Band bottom of a hexagonal array of quantum dots with plane group p31m

A particle in the infinite continuum has H = −∇²/(4π²) + V. The cell is spanned by two unit vectors 120° apart. With centres in fractional coordinates, V = −2.5 in discs of radius 0.14 centred at (0, 0.55), (0.45, 0.45) and (0.55, 0); and V = 0 elsewhere. Bound its least energy E₀.

Bounds are rounded outwards (lower ones down, upper ones up), and each term in a sum's upper bound is rounded up. Percentage widths come from the printed numbers.

The discs fill f = 3×π×0.14²/(√3/2) ≈ 0.2133 of the cell. So ⟨V⟩ ≈ −0.5333, its variance is σ² ≈ 1.049, and −2.5 ≤ E₀ ≤ −0.533. Wave vectors are listed in the reciprocal basis, so exp(2πi G·r) is periodic for integers G = (h, j), and |G|² = (4/3)[h² + hj + j²]. The ground state is periodic, and every wave but the constant has kinetic energy t = |G|² ≥ 4/3. Temple's bound fails, since 4/3 − 2.5 doesn't exceed ⟨V⟩. Capping all those t at 4/3 lowers H to 4/3 + V minus 4/3 times the projector on the constant. So E is a lower bound if 4/3 + V − E is positive, with harmonic mean at least 4/3. At E = −1.609 that mean is 1/(0.2133/(4/3 − 0.891) + 0.7867/(4/3 + 1.609)) ≈ 1.3341.

The Fourier coefficients are V(G) = V f F S, where F = 2J₁(x)/x at x = 2π|G| × radius, and S is the mean of exp(−2πi G·r) over the centres. Let w sum |V(G)|² over a set of equivalent G, so that by Parseval the w total σ². Off the constant, H ≥ t − 2.5, so by the Schur complement any E below −7/6 with Σ w/(t − 2.5 − E) ≤ ⟨V⟩ − E is a lower bound. Try E = −1.356, with F and w calculated from unrounded values:

G | count | t | x | F | S | w | w/(t − 1.144) ≤
(1, 0) | 6 | 4/3 | 1.02 | 0.876 | −0.301 | 0.11851 | 0.6260
(1, 1) | 6 | 4 | 1.76 | 0.660 | −0.364 + 0.402i | 0.2187 | 0.0766
(2, 0) | 6 | 16/3 | 2.03 | 0.566 | 0.873 | 0.4157 | 0.0993
(2, 1) | 12 | 28/3 | 2.69 | 0.332 | −0.243 − 0.363i | 0.07150 | 0.0088
(3, 0) | 6 | 12 | 3.05 | 0.211 | −0.059 | 0.000260 | 0.0001
(2, 2) | 6 | 16 | 3.52 | 0.074 | 0.642 − 0.075i | 0.00387 | 0.0003
(3, 1) | 12 | 52/3 | 3.66 | 0.038 | −0.410 + 0.690i | 0.00316 | 0.0002
(4, 0) | 6 | 64/3 | 4.06 | −0.044 | 0.539 | 0.000967 | 0.0001

The remaining 0.216, or 21% of σ², has t ≥ 76/3 and adds at most 0.0090. The total, 0.8204, is under ⟨V⟩ − E ≥ 0.8227, so E₀ ≥ −1.356, which beats −1.609.

In real space, cut out a disc of radius 0.253 around each dot, with a free (Neumann) wall, which can only lower the energy. These don't overlap, and H ≥ 0 between them. At E = −0.971 the radial solution J₀(qr) has q ≈ 7.769, no node, and u′/u ≈ −5.00 at r = 0.14. The outer solution, with decay rate 6.191 and no slope at the wall, has the lower value −5.01 there. Joined, they make a positive u with Hu ≥ Eu, so E₀ ≥ −0.971, which is better than −1.356.

Now keep all waves below t = Λ, and write [g] for a function's matrix in them. Schur's bound subtracts ([V²] − [V]²)/(Λ − 2.5 − E) from [V]. Capping the kinetic energy at Λ replaces [V] by [1/(Λ + V − E)]⁻¹ − Λ + E, since a positive g is at least [1/g]⁻¹. Either way, E is a lower bound if t plus that matrix has no eigenvalue below E.

waves | Λ | Ritz (upper) | Schur | capped | width/(⟨V⟩ − E₀) | time
1 | 4/3 | −0.53 | −1.93 | −1.61 | 385% | 5 ms
7 | 4 | −0.60 | −1.07 | −0.97 | 132% | 5 ms
19 | 28/3 | −0.790 | −0.859 | −0.846 | 20% | 6 ms
73 | 28 | −0.809 | −0.822 | −0.821 | 4.3% | 20 ms
199 | 76 | −0.8133 | −0.8157 | −0.8157 | 0.85% | 0.2 s
595 | 676/3 | −0.81406 | −0.81447 | −0.81447 | 0.15% | 2.8 s

So −0.81447 ≤ E₀ ≤ −0.81406. The table's percentages take ⟨V⟩ − E₀ as 0.28076. From 73 waves on, the width falls about as Λ^−1.6. The Ritz state has kinetic energy 0.31, and 45% of its weight in the discs, which fill 21%.

Second-order perturbation theory has Σw/t ≈ 0.0889 + 0.0547 + 0.0779 + 0.0077 + 2×10⁻⁵ + 0.0002 + 0.0002 + 5×10⁻⁵, plus at most 0.0086. Its energy, in [−0.772, −0.762], is provably too high.

At other strengths:

V scaled by | ⟨V⟩ | capped, one wave | E₀ from 199 waves
−1 | 0.533 | 0.195 | [0.3541, 0.3552]
0.25 | −0.133 | −0.197 | [−0.1489, −0.1487]
1 | −0.533 | −1.609 | [−0.8157, −0.8133]
4 | −2.133 | −8.984 | [−6.202, −6.171]